Lowest energy at 5/2 flux quanta per cell in a hexagonal lattice with plane group p6

A spinless charge in the infinite plane has H = (−i∇ − A)² + V, with

V = 0.05 C₁ + 0.05 C₂ + 0.05 C₃
C₁ = cos x + cos y + cos(x − y)
C₂ = cos 2x + cos 2y + cos(2x − 2y)
C₃ = cos(3x − y) + cos(2x − 3y) + cos(x + 2y)

The coordinates are the phases bᵢ·r of the cell's reciprocal basis, so ∇² = ∂x² + ∂x∂y + ∂y², with energies in units of ħ²b₁²/2m. Reciprocal vectors G = (h, j) have integer entries, and |G|² = h² + hj + j². Lengths are in units of 1/b₁. The field B = curl A is uniform, and B times the cell's area is 2π × 5/2. Bound the bottom E₀ of the spectrum.

Bounds are rounded outwards (lower ones down, upper ones up) unless marked ≈, and the factors exp(−X/2) and √(1 − exp(−X)) below are rounded up. Percentages come from the printed numbers.

The cell's area is 4π²/√0.75, so B ≈ 0.344581, and without V the Landau levels are (2n + 1)B. Term by term V ≥ −(0.05×3 + 0.05×3 + 0.05×3) = −0.45, and subdividing the cell proves V ≥ v = −0.226. Hence E₀ ≥ B + v ≥ 0.1185. By the diamagnetic inequality, E₀ is also at least its value with no field, which plane waves put above −0.0049. To mix the two, let K = (−i∇ − A)² ≥ B and write H = 0.9K + (0.1K + V). The bracket is at least the bottom of −0.1∇² + V, which plane waves put above −0.0346. So E₀ ≥ 0.9B − 0.0346 ≥ 0.2755, better than either.

Let P project on the lowest Landau level. It turns a wave exp(iG·r) into exp(−X/2) times a unitary, with X = |G|²/2B. These are the waves of V and V²:

wave | G² | sum of coefficients' sizes ≤ | X | exp(−X/2) ≤
C₁ | 1 | 3 | 1.451 | 0.485
C₂ | 4 | 3 | 5.804 | 0.055
C₃ | 7 | 3 | 10.2 | 0.007
C₄ = cos(2x − y) + cos(x − 2y) + cos(x + y) | 3 | 3 | 4.35 | 0.114
C₅ = cos(3x − 2y) + cos(2x + y) + cos(x − 3y) | 7 | 3 | 10.2 | 0.007
C₆ = cos 3x + cos 3y + cos(3x − 3y) | 9 | 3 | 13.1 | 0.002
C₇ = cos(4x − 2y) + cos(2x − 4y) + cos(2x + 2y) | 12 | 3 | 17.4 | 0.001
C₈ = cos(4x − y) + cos(3x − 4y) + cos(x + 3y) | 13 | 3 | 18.9 | 0.001
C₉ = cos(4x − 3y) + cos(3x + y) + cos(x − 4y) | 13 | 3 | 18.9 | 0.001
C₁₀ = cos 4x + cos 4y + cos(4x − 4y) | 16 | 3 | 23.2 | 0.001
C₁₁ = cos(5x − 3y) + cos(3x + 2y) + cos(2x − 5y) | 19 | 3 | 27.6 | 0.001
C₁₂ = cos(5x − y) + cos(4x − 5y) + cos(x + 4y) | 21 | 3 | 30.5 | 0.001
C₁₃ = cos(5x − 4y) + cos(4x + y) + cos(x − 5y) | 21 | 3 | 30.5 | 0.001
C₁₄ = cos(6x − 2y) + cos(4x − 6y) + cos(2x + 4y) | 28 | 3 | 40.6 | 0.001

So ‖PVP‖ ≤ 0.15×0.485 + 0.15×0.055 + 0.15×0.007 = 0.08205. Each wave leaks out of the level with amplitude √(1 − exp(−X)), so the squared coupling to higher levels is at most (0.15×0.876 + 0.15×0.999 + 0.15×1)² ≤ 0.1860. It's also at most ‖PV²P‖, and
V² = 0.01125 + 0.0075 C₁ + 0.00625 C₂ + 0.005 C₃ + 0.0125 C₄ + 0.005 C₅ + 0.0075 C₆ + 0.005 C₇ + 0.0025 C₈ + 0.0025 C₉ + 0.00125 C₁₀ + 0.0025 C₁₁ + 0.0025 C₁₂ + 0.0025 C₁₃ + 0.00125 C₁₄
makes that at most 0.01125 + 0.0225×0.485 + 0.01875×0.055 + 0.015×0.007 + 0.0375×0.114 + 0.015×0.007 + 0.0225×0.002 + 0.015×0.001 + 0.0075×0.001 + 0.0075×0.001 + 0.00375×0.001 + 0.0075×0.001 + 0.0075×0.001 + 0.0075×0.001 + 0.00375×0.001 ≤ 0.0278. The two blocks of H are at least B − 0.08205 ≥ 0.26253 and 3B + v ≥ 0.80774. The 2×2 matrix with that diagonal and squared coupling 0.0278 gives E₀ ≥ 0.2155, which is no improvement. From above, the level's Gaussian state damps each wave by exp(−X). Centred at (2/3, 4/3)π, where C₁ ≈ −1.50, C₂ ≈ −1.50 and C₃ ≈ −1.50, it gives E₀ ≤ 0.3268.

The unitaries for (1, 0) and (0, 1) commute up to exp(±2πi × 2/5), so they reduce to 5×5 clock and shift matrices, times phases exp(iθ₁) and exp(iθ₂). Now let P keep N levels. At each θ, Ritz's method gives an upper bound. Any E < (2N + 1)B + v is a lower one if no eigenvalue falls below it on subtracting [PV²P − (PVP)²]/[(2N + 1)B + v − E] (Schur). The best state's energy is stationary in θ, so a grid of half-spacing δ misses it by at most ½Σ|V(G)|(|h| + |j|)²δ² ≈ 2.00δ², an allowance that the lower bounds include.

N | (2N + 1)B + v | E₀ ≥ | E₀ ≤ | width/(B − E₀) | allowance for θ | time
1 | 0.81 | 0.2989 | 0.3132 | 43% | 0.00027 | 2.6 s
2 | 1.50 | 0.3069 | 0.3131 | 19% | 0.00027 | 3.5 s
4 | 2.88 | 0.3099 | 0.3125 | 7.8% | 0.00027 | 4.0 s
8 | 5.63 | 0.31076 | 0.31156 | 2.4% | 0.00027 | 9.2 s
20 | 13.90 | 0.31091 | 0.31120 | 0.87% | 0.00027 | 30 s

So 0.31091 ≤ E₀ ≤ 0.31120, and the lattice lowers the energy by between 0.03338 and 0.03368. The table's percentages take B − E₀ as 0.03338. The lowest level's upper bound alone finds 94% of the proved 0.03338. At other fields:

flux quanta | B | E₀ | B − E₀
0 | 0 | [−0.0049, −0.0048] | [0.0048, 0.0049]
2 | 0.27566 | [0.2429, 0.2430] | [0.0326, 0.0328]
5/2 | 0.344581 | [0.31091, 0.31120] | [0.03338, 0.03368]
6 | 0.82699 | [0.7743, 0.7746] | [0.0523, 0.0527]